Barta's bound for the Heisenberg model on an 18-site fragment of the honeycomb lattice

For 18 spins 1/2, H = Σ Sᵢ·Sⱼ over 19 bonds: 1–2, 2–3, 2–5, 3–6, 4–5, 5–7, 6–8, 7–8, 7–9, 9–10, 10–12, 11–12, 11–13, 12–14, 13–16, 14–15, 14–17, 16–17, 17–18. Bound the lowest energy E with total Sᶻ = 0, and the step from E to the lowest energy with Sᶻ = 1.

Bounds are rounded outwards (lower ones down, upper ones up) unless marked “about”. Errors and the step's range come from the printed bounds.

Rotating the sublattice {1,3,5,8,9,12,13,15,17} by π about z (Marshall) makes every exchange element −1/2, so E ≥ min Hψ/ψ for any ψ > 0 on the 48,620 configurations with 9 spins down. By Lieb–Mattis the ground state has spin (9 − 9)/2 = 0, so E is its energy. If a counts antiparallel bonds, ψ = 1 has Hψ/ψ = 4.75 − a. As a is at most 19 and averages 19×2×9×9/(18×17) = 171/17, −14.25 ≤ E ≤ −5.308.

Take ψ = tᵃ with t = 1.39. Exchanging an antiparallel bond's spins adds −½t^(the change in a) to the diagonal energy. The worst configuration at each a:
a | configurations | down spins of the worst | Hψ/ψ
19 | 2 | {1,3,5,8,9,12,13,15,17} | −4.75 − ½(9t⁻² + 6t⁻³ + 4t⁻⁴) ≥ −8.732
18 | 4 | {2,4,6,7,9,12,13,15,17} | −4.25 − ½(1 + t⁻¹ + 9t⁻² + 4t⁻³ + 3t⁻⁴) ≥ −8.586
17 | 42 | {1,3,5,8,9,12,13,14,17} | −3.75 − ½(t² + 1 + 3t⁻¹ + 7t⁻² + 3t⁻³ + 2t⁻⁴) ≥ −8.934
16 | 180 | {2,4,6,7,9,12,13,14,17} | −3.25 − ½(t² + 2 + 4t⁻¹ + 7t⁻² + t⁻³ + t⁻⁴) ≥ −8.787
15 | 588 | {1,3,4,8,9,12,13,14,17} | −2.75 − ½(2t² + 2 + 6t⁻¹ + 5t⁻²) ≥ −9.135
14 | 1616 | {1,3,4,8,9,10,13,14,17} | −2.25 − ½(t² + 2t + 5 + 3t⁻¹ + 3t⁻²) ≥ −8.962
13 | 3760 | {1,4,6,8,9,12,13,14,17} | −1.75 − ½(4t² + t + 1 + 4t⁻¹ + 3t⁻²) ≥ −9.025
12 | 5952 | {2,3,5,7,9,12,13,14,17} | −1.25 − ½(t³ + 4t² + 2 + 3t⁻¹ + 2t⁻²) ≥ −9.054
11 | 8108 | {2,3,5,7,9,11,14,16,17} | −0.75 − ½(t³ + 5t² + 3 + t⁻¹ + t⁻²) ≥ −9.042
10 | 9116 | {2,3,5,7,8,11,12,14,17} | −0.25 − ½(2t³ + 4t² + t + 3) ≥ −8.995
9 | 7924 | {1,4,6,8,10,12,14,16,17} | 0.25 − ½(2t³ + 7t²) ≥ −9.198
8 | 5700 | {2,3,4,5,10,12,14,16,17} | 0.75 − ½(t⁴ + t³ + 6t²) ≥ −8.256
7 | 3428 | {1,2,5,7,8,11,12,14,15} | 1.25 − ½(t⁴ + 3t³ + 3t²) ≥ −7.544
6 | 1544 | {4…8,11,12,14,15} | 1.75 − ½(2t⁴ + 2t³ + 2t²) ≥ −6.601
5 | 504 | {1,2,3,6,8,10,12,14,15} | 2.25 − ½(2t⁴ + 2t³ + t²) ≥ −5.135
4 | 120 | {3,6…10,12,14,15} | 2.75 − ½(2t⁴ + 2t³) ≥ −3.669
3 | 22 | {1,2,3,5…9,15} | 3.25 − ½(3t²) ≥ 0.351
2 | 8 | {1,2,3,5…10} | 3.75 − ½(t³ + t²) ≥ 1.441
1 | 2 | {1…9} | 4.25 − ½(t²) ≥ 3.283
So E ≥ −9.198. Raising t worsens the row a = 9, and lowering it a = 15. Numerically, those values of a hold 0.30% and 19% of the true state's weight.

For comparison, H is the sum of the stars of 1, 2 and 3 bonds around {1,3,5,8,9,12,13,15,17}, with the minima −(1 + 2)/4, −(2 + 2)/4 and −(3 + 2)/4, so E ≥ −2×0.75 − 4×1 − 3×1.25 = −9.25.

The eigenvector certifies −8.04333 ≤ E ≤ −8.04332. Barta's and Rayleigh's bounds, each optimized, with parameters counted after symmetry and errors relative to that upper end:
  tᵃ (1 parameter, 0.1 s): −9.137 (14%) and −7.526 (6.4%)
  a factor per bond (10 parameters, 0.2 s): −8.691 (8.1%) and −7.728 (3.9%)
  + pairs at distance 2 (23 parameters, 0.5 s): −8.515 (5.9%) and −7.822 (2.8%)
  + all pairs (72 parameters, 6 s): −8.280 (2.9%) and −8.017 (0.33%)
Rayleigh's best t is about 1.621, and at its unrounded value Barta's bound is about −13.2.

With 8 spins down, such functions give [−8.128, −7.751]. So by them alone the singlet–triplet gap lies between −8.128 + 8.017 = −0.111 and −7.751 + 8.28 = 0.529, which doesn't even show its sign. That sector's eigenvector certifies [−7.79865, −7.79864], and the two eigenvectors narrow the difference to [0.24467, 0.24469].